Rydberg blockade on a 15-site patch of the square lattice, at detuning Δ = 0.5

15 atoms sit on a square grid of spacing 1:
  1  2  3
  4  5  6
  7  8  9
 10 11 12
 13 14 15
A radius of 1.6 blockades 38 pairs. No such pair may be doubly excited. In units of half the Rabi frequency, H = −Σ σˣᵢ − Δk on the allowed configurations, where k counts excited atoms and Δ = 0.5. Bound the lowest energy E₀.

Bounds, including those on Hψ/ψ, ⟨k⟩ and the cliques' levels, are rounded outwards (lower ones down, upper ones up). Widths come from the printed bounds.

Keeping the blockade only inside the cliques {1,4}, {2,3,5,6}, {7}, {8,9,11,12}, {10,13,14}, {15} enlarges the space, which can only lower the energy. Each clique is then a superatom whose drive grows as √size, with lowest level −(0.5 + √(0.25 + 4×4))/2 > −2.266, −(0.5 + √(0.25 + 4×3))/2 = −2, −(0.5 + √(0.25 + 4×2))/2 > −1.687 and −(0.5 + √(0.25 + 4×1))/2 > −1.281, so E₀ ≥ −2×2.266 − 2 − 1.687 − 2×1.281 = −10.781.

Off-diagonal elements are ≤ 0, so E₀ ≥ min Hψ/ψ for any ψ > 0 (Barta). The N(k) configurations with k excitations leave at most F(k) atoms free to be excited. Take ψ = 0.74ᵏ. Then Hψ/ψ (last column) is lowest for an excited set that leaves the most free:
k | N | such a set | its free atoms | F | −k/0.74 − 0.5k − 0.74F ≥
0 | 1 | {} | {1…15} | 15 | −11.1
1 | 15 | {1} | {3,6…15} | 11 | −10
2 | 67 | {1,3} | {7…15} | 9 | −10.37
3 | 105 | {1,3,7} | {9,12,13,14,15} | 5 | −9.26
4 | 65 | {1,3,7,9} | {13,14,15} | 3 | −9.63
5 | 15 | {1,3,7,9,13} | {15} | 1 | −10
6 | 1 | {1,3,7,9,13,15} | {} | 0 | −11.11
So this ψ gives E₀ ≥ −11.11. From above, ψ = 0.7ᵏ weights the rows by N×0.49ᵏ ≈ 1, 7.35, 16.1, 12.4, 3.75, 0.424, 0.0138. The unrounded weights give ⟨k⟩ ≥ 2.288, so E₀ ≤ −(0.5 + 2/0.7)⟨k⟩ ≤ −7.68.

Now let ψ be any function of k. Barta gives E₀ ≥ −9.77 if every ratio r(k) = ψ(k+1)/ψ(k) has F(k)r(k) ≤ 9.77 − 0.5k − k/r(k−1). Rounding each down:
  r(0) = 9.77/15 → 0.651
  r(1) = (9.77 − 0.5 − 1/0.651)/11 → 0.703
  r(2) = (9.77 − 1 − 2/0.703)/9 → 0.658
  r(3) = (9.77 − 1.5 − 3/0.658)/5 → 0.742
  r(4) = (9.77 − 2 − 4/0.742)/3 → 0.793
  r(5) = (9.77 − 2.5 − 5/0.793)/1 → 0.964
and finally 9.77 − 3 − 6/0.964 ≈ 0.55 ≥ 0. This is a tridiagonal eigenproblem with squared off-diagonals (k+1)F(k) = 15, 22, 27, 20, 15, 6. Rayleigh's upper bound replaces F(k) by its mean (k+1)N(k+1)/N(k), giving 15, 2²×67/15 ≈ 17.9, 3²×105/67 ≈ 14.1, 4²×65/105 ≈ 9.90, 5²×15/65 ≈ 5.77, 6²×1/15 ≈ 2.40.

Or each excited atom brings its own factor:
atoms | neighbours | factor | true occupation ≈
1, 3, 13, 15 | 1: {2,4,5} | 0.94 | 0.45
2, 14 | 2: {1,3,4,5,6} | 0.38 | 0.04
4, 6, 10, 12 | 4: {1,2,5,7,8} | 0.54 | 0.06
7, 9 | 7: {4,5,8,10,11} | 0.94 | 0.38
5, 11 | 5: {1,2,3,4,6,7,8,9} | 0.24 | 0.004
8 | 8: {4,5,6,7,9,10,11,12} | 0.38 | 0.03
Of the 269 configurations, none is worse than the first of these three:
  none excited, all free: −6×0.94 − 3×0.38 − 4×0.54 − 2×0.24 ≥ −9.420
  {4,6,10,12} excited, none free: −2 − 4/0.54 ≥ −9.408
  {1,6,7,12,13} excited, none free: −2.5 − 3/0.94 − 2/0.54 ≥ −9.396
So E₀ ≥ −9.420, against −11.11 with one factor.

Barta's and Rayleigh's bounds, each optimized separately, with parameters counted after symmetry and widths relative to the 5.339 that driving provably gains below −3:
  ψ(k), from the two tridiagonal eigenvalues (6 parameters): [−9.7623, −7.7757], 37%
  a factor per excited atom (6 parameters): [−9.4011, −8.3105], 20%
  × a function of k (11 parameters): [−8.8454, −8.3226], 9.8%
  × a factor per free atom (16 parameters): [−8.4668, −8.3370], 2.4%
  × pair factors at distance 2 in the blockade graph (27 parameters): [−8.3857, −8.3382], 0.89%
  eigenvector (all 269 configurations): [−8.3391, −8.3390]

Elsewhere ψ(k) gives [−3.15, −2.92] at Δ = −4, [−8.41, −6.74] at Δ = 0, [−15.33, −13.36] at Δ = 2 and [−120.31, −120.12] at Δ = 20. For large Δ the ends approach −6Δ − 6/Δ and −6Δ − 2.40/Δ.